Exactly solvable pieces for the SU(3) Heisenberg model on the pendant-spin face-centred cubic lattice, J = (1, 1)

SU(3) spins, each with three colours, sit on the infinite face-centred cubic lattice with one extra site hanging from every site. Its 3D cell has two sites (A, B), and A(1,0,0) is A shifted by (1,0,0) cells. Each cell's seven bonds form two symmetry classes:
class 1, J₁ = 1: A–A(1,0,0), A–A(0,1,0), A–A(0,0,1), A–A(1,−1,0), A–A(1,0,1), A–A(0,1,1) (making a connected net)
class 2, J₂ = 1: A–B (to the pendant sites, making dimers)
H = Σ J Pᵢⱼ counts each bond once, and Pᵢⱼ swaps two sites' colours. Bound the ground-state energy per site, e.

Decimal bounds are rounded outwards (lower ones down, upper ones up). Gaps and percentages come from the printed numbers.

Let pₖ be the mean of ⟨P⟩ over class k. The classes have 3 and 1/2 bonds per site, so e = 3p₁ + (1/2)p₂. An operator inequality on a small piece, averaged over its symmetry copies, constrains p₁ and p₂ in any state. Minimizing e under such constraints gives a lower bound. A piece's sites are numbered as listed. The sum C of all swaps within a set equals Σ (column − row) over the boxes of its Young diagram, which has at most three rows, and subsets' diagrams combine by the Littlewood–Richardson rule. Diagrams are given by row lengths, in the order of the C terms.

Single bonds allow −1 ≤ p₁, p₂ ≤ 1, so e ≥ −7/2, with the optimum p = (−1, −1).

Stars.
(a) On the 13-arm star {A, B, A(1,0,0), A(−1,0,0), A(0,1,0), A(0,−1,0), A(0,0,1), A(0,0,−1), A(1,−1,0), A(−1,1,0), A(1,0,1), A(−1,0,−1), A(0,1,1), A(0,−1,−1)}, the sum of the 13 swaps = C(1…14) − C(2…14) has minimum −2, at [7,6,1] [7,6] (C = 28, 30), [8,5,1] [8,5] (C = 31, 33), [9,4,1] [9,4] (C = 36, 38) and others, and next −1. Its twelve class-1 and one class-2 bonds give 12p₁ + p₂ ≥ −2, which the last optimum's −13 violates.
By p₂ ≥ −1 and (a), e = (1/4)p₂ + (1/4)(12p₁ + p₂) ≥ −1/4 − 1/2 = −3/4, now at p = (−1/12, −1).

Simplices.
(b) On the tetrahedron {A, A(1,0,0), A(0,1,0), A(0,0,−1)}, P₁₂+P₁₃+P₁₄+P₂₃+P₂₄+P₃₄ = C(1…4) has minimum −2, at [2,1,1], and next 0, at [2,2]. Its six bonds of class 1 give 6p₁ ≥ −2, which the last optimum's −1/2 satisfies.
They gain nothing, as p = (−1/12, −1) still satisfies the one inequality kept for these pieces.

Complete multipartite pieces.
(c) On the complete multipartite graph of 1 + 1 + 4 sites {A, A(1,0,0), A(0,1,0), A(0,0,−1), A(1,−1,0), A(1,0,1)}, P₁₂+P₁₃+P₁₄+P₁₅+P₁₆+P₂₃+P₂₄+P₂₅+P₂₆ = C(1…6) − C(3…6) has minimum −3, at [2³] [2,2] (C = −3, 0) and [4,1,1] [4] (C = 3, 6), and next −2, at [3,2,1] [3,1] (C = 0, 2). Its nine bonds of class 1 give 9p₁ ≥ −3, which the last optimum's −3/4 satisfies.
They gain nothing, as p = (−1/12, −1) still satisfies the one inequality kept for these pieces.

Pieces with weighted inner bonds gain nothing, as p = (−1/12, −1) still satisfies all 3 inequalities kept for these pieces, which aren't listed here.

Trial states give upper bounds.
A group of n sites, antisymmetrized in n colours, has P = −1 inside. Between groups of n and m sites with s colours in common, ⟨P⟩ = s/(nm).
Colour {A, B} with 1,2, {A(0,0,1), B(0,0,1)} with 2,3 and {A(0,0,2), B(0,0,2)} with 1,3, and repeat by (1,0,0), (1,−1,1) and (0,1,2). Then p₁ = (15 × 1/4 + 3 × 1/2)/18 = 7/24 and p₂ = −1, so e ≤ 3/8 = 0.375.
Random colours have e = 7/6, and the trial state gains 19/24 on that.

Each row keeps the pieces above it, except in the last column. Gaps run from the exact fractions above to the 3/8 of the trial state, relative to that gain.
pieces added | inequalities kept for these pieces (the strongest for each left side) | e ≥ | gap | e ≥ from these and single bonds
single bonds | 4 | −3.5000 | 489% | −3.5000
stars | 4 | −0.7500 | 142% | −0.7500
simplices | 1 | −0.7500 | 142% | −1.5000
complete multipartite pieces | 1 | −0.7500 | 142% | −1.5000
pieces with weighted inner bonds | 3 | −0.7500 | 142% | −1.6250
The last column also rests on:
  8p₁ ≥ −3, from weights 1 (1–2, 1–3, 1–4, 1–5, 2–3, 2–4, 2–5, 4–5) on the 5-site piece {A, A(1,0,0), A(1,−1,0), A(0,1,0), A(0,0,−1)}
  for simplices, e = (1/2)p₂ + (1/2)(6p₁) ≥ −1/2 − 1 = −3/2
  for complete multipartite pieces, e = (1/2)p₂ + (1/3)(9p₁) ≥ −1/2 − 1 = −3/2
  for pieces with weighted inner bonds, e = (1/2)p₂ + (3/8)(8p₁) ≥ −1/2 − 9/8 = −13/8
Of the inequalities kept in all rows together, five aren't printed above, as no bound in the table needs them.

So −0.7500 ≤ e ≤ 0.3750. The trial state leaves slack 0 in p₂ ≥ −1 and 9/2 in (a). Multiplied by 1/4 and 1/4, that is 0% and 100% of the gap of 9/8. With e ≤ 3/8, single bonds and the lettered inequalities force −0.250 ≤ p₁ ≤ 0.292.

With unweighted pieces alone, the bound depends on the number of colours as follows:
colours | inequalities that decide | e ≥
2 | 2p₁ + p₂ ≥ −1 (three-arm star); 12p₁ + p₂ ≥ −1 (13-arm star) | −1/2
3 | p₂ ≥ −1 (bond); 12p₁ + p₂ ≥ −2 (13-arm star) | −3/4
4 | p₂ ≥ −1 (bond); 12p₁ + p₂ ≥ −3 (13-arm star) | −1
5 | p₂ ≥ −1 (bond); 12p₁ + p₂ ≥ −4 (13-arm star) | −5/4
6 | p₂ ≥ −1 (bond); 12p₁ + p₂ ≥ −5 (13-arm star) | −3/2
8 | p₂ ≥ −1 (bond); 12p₁ + p₂ ≥ −7 (13-arm star) | −2